A Peierls distortion of the Kondo lattice model on the triangular necklace at n = 1

Spin-½ electrons move on an infinite one-dimensional lattice with sites A, B and C in each cell. Each site i also has a localized spin ½, labelled i′. Each cell's bonds, with the far end's cell offset in brackets, are of three types:
  α (in triangles): A–B, A–C, with t = 1
  β (in triangles): B–C, with t = 1
  γ (backbone): A–A(1), with t = 0.25
Coordination numbers are 4 for A, and 2 for B and C.

  H = −Σ_bonds t T_ij + Σ_sites J_K S_i·S_i′,

with T_ij = Σ_σ (c†_iσ c_jσ + h.c.), n_i = n_i↑ + n_i↓ and S_i the spin at i. Here J_K = 0.5. There is n = 1 electron per site, and e is the ground-state energy per site. A static distortion multiplies t by 1 + u on A–B, and by 1 − u on A–C, at an elastic cost Ku² per site, with |u| ≤ 1. For which K does the minimum of Φ = e(u) + Ku² provably lie at u ≠ 0, and where?

Bounds on e, Φ and |u| are rounded outwards (lower ones down, upper ones up), and the limits on K down; a tiny safety margin can shift even round values. Gaps come from the printed numbers.

Lower bounds come from Anderson's argument. In a symmetry-averaged state equivalent terms have equal means, so one cell of H − μ Σ n_i has the same mean as any cluster operator h with the same total coefficient for each type of term. That mean is at least the lowest level of h over all particle numbers, or the sum of these if several clusters share h. The equivalent sites are B ~ C. At u ≠ 0 only the symmetries that keep the distortion count, so some types split. The coefficients are optimized on the sites A0 B0 C0 (I) and A0 B0 A1 (II), and then on A0 A1 B1 C1 A2, there with T_ij and S_i·S_j allowed on further pairs, in 2 s a point. Sites are named by position, so B1 is site B of cell 1. Upper bounds are from matrix-product states of bond dimension up to 56. The gap between the two is given relative to the energy 0.7853 that the undistorted trial state gains over uncorrelated sites, filled at random so as to minimize just the on-site terms. At u = 0 these have energy −0.3750.

At u = 0, with sites numbered from 1 as listed, the coefficients on three sites, at μ = 0.68, round to
  h on I = −1.82(T_12 + T_13)/2 − T_23 + 0.03 S_1·S_1′ + (S_2·S_2′ + S_3·S_3′)/2 − 0.75 n_1 − 1.35(n_2 + n_3)/2.
  h on II = −0.18 T_12 − 0.25 T_13 + 0.46 S_1·S_1′ + 0.01 S_3·S_3′ + 0.05 n_1 + 0.02 n_3 − 0.01 n_2.
With 0, 1, 2, … electrons the lowest levels are about 0.00, −2.76, −5.185, −5.209, −5.186, −4.82, −4.20 on I; 0.00, −0.49, −0.607, −0.608, −0.607, −0.45, 0.12 on II. The proved minima give e ≥ [−5.2090 − 0.6083 + 0.68 × 3]/3 = −1.2591. A separate certificate, not shown, has less rounded coefficients, and its own minima over all particle numbers give −1.2590.

At u = 0.5, the coefficients on three sites, at μ = 0.31, round to
  h on I = −1.11 T_12 − 0.5 T_13 − T_23 + 0.15 S_1·S_1′ + 0.5 S_2·S_2′ + 0.5 S_3·S_3′ − 0.31 n_1 − 0.35 n_2 − 0.31 n_3.
  h on II = −0.39 T_12 − 0.25 T_13 + 0.35 S_1·S_1′ + 0.02 n_1 − 0.02 n_3 + 0.04 n_2.
The levels are about 0.00, −2.29, −4.209, −4.252, −3.85, −3.12, −1.94 on I; 0.00, −0.59, −0.901, −0.905, −0.906, −0.55, 0.08 on II. The proved minima give e ≥ [−4.2516 − 0.9058 + 0.31 × 3]/3 ≥ −1.4092. A separate certificate with less rounded coefficients gives −1.4086.

The table's other lower bounds, including all those on 5 sites, come from separate certificates that are not shown. Unless stated otherwise, what follows uses the better lower bound in each row.
u | lower bound, 3 sites | lower bound, 5 sites | upper bound | gap
0 | −1.2590 | −1.1763 | −1.1603 | 2.0%
0.1 | −1.2592 | −1.1873 | – | –
0.2 | −1.2797 | −1.2158 | −1.2062 | 1.2%
0.3 | −1.3184 | −1.2542 | −1.2460 | 1.0%
0.4 | −1.3621 | −1.2977 | −1.2902 | 0.96%
0.5 | −1.4086 | −1.3444 | −1.3375 | 0.88%
0.6 | −1.4576 | −1.3939 | −1.3874 | 0.83%
0.8 | −1.5619 | −1.5001 | −1.4945 | 0.71%
1 | −1.6744 | −1.6151 | – | –

The lattice distorts if some trial state has Φ below the lower bound at u = 0:
  u = 0.2: (−1.1763 + 1.2062)/0.2² proves it for K < 0.747
  u = 0.3: (−1.1763 + 1.2460)/0.3² proves it for K < 0.774
  u = 0.4: (−1.1763 + 1.2902)/0.4² proves it for K < 0.711
  u = 0.5: (−1.1763 + 1.3375)/0.5² proves it for K < 0.644
  u = 0.6: (−1.1763 + 1.3874)/0.6² proves it for K < 0.586
  u = 0.8: (−1.1763 + 1.4945)/0.8² proves it for K < 0.497
So u ≠ 0 for every K < 0.774. The bound from three sites would reach K < 0.367. If the trial energy at u = 0 were exact, the limit would be 1.147.

A symmetry reverses u, and e is concave in u since H is linear in it. So between grid points e lies above the chords of the lower bounds. At K = 0.62 the best trial state has Φ ≤ −1.2902 + 0.62 × 0.4² ≤ −1.1910.
range of u | slope of the chord | Φ is at least | verdict
0 to 0.1 | −0.11 | −1.1812 | excluded
0.1 to 0.2 | −0.285 | −1.1910 | possible
0.2 to 0.3 | −0.384 | −1.1984 | possible
0.3 to 0.4 | −0.435 | −1.2001 | possible
0.4 to 0.5 | −0.467 | −1.1985 | possible
0.5 to 0.6 | −0.495 | −1.1894 | excluded
0.6 to 0.8 | −0.531 | −1.1707 | excluded
0.8 to 1 | −0.575 | −1.1033 | excluded
Solving for the crossings, and rounding outwards, leaves 0.2 ≤ |u| ≤ 0.49.

At K = 0.43, u = 0.6 gives Φ ≤ −1.2326, which leaves 0.43 ≤ |u| ≤ 0.75. At K = 1, u = 0.2 gives Φ ≤ −1.1662, which leaves |u| ≤ 0.3. At K = 4, u = 0 gives Φ ≤ −1.1603, which leaves |u| ≤ 0.08.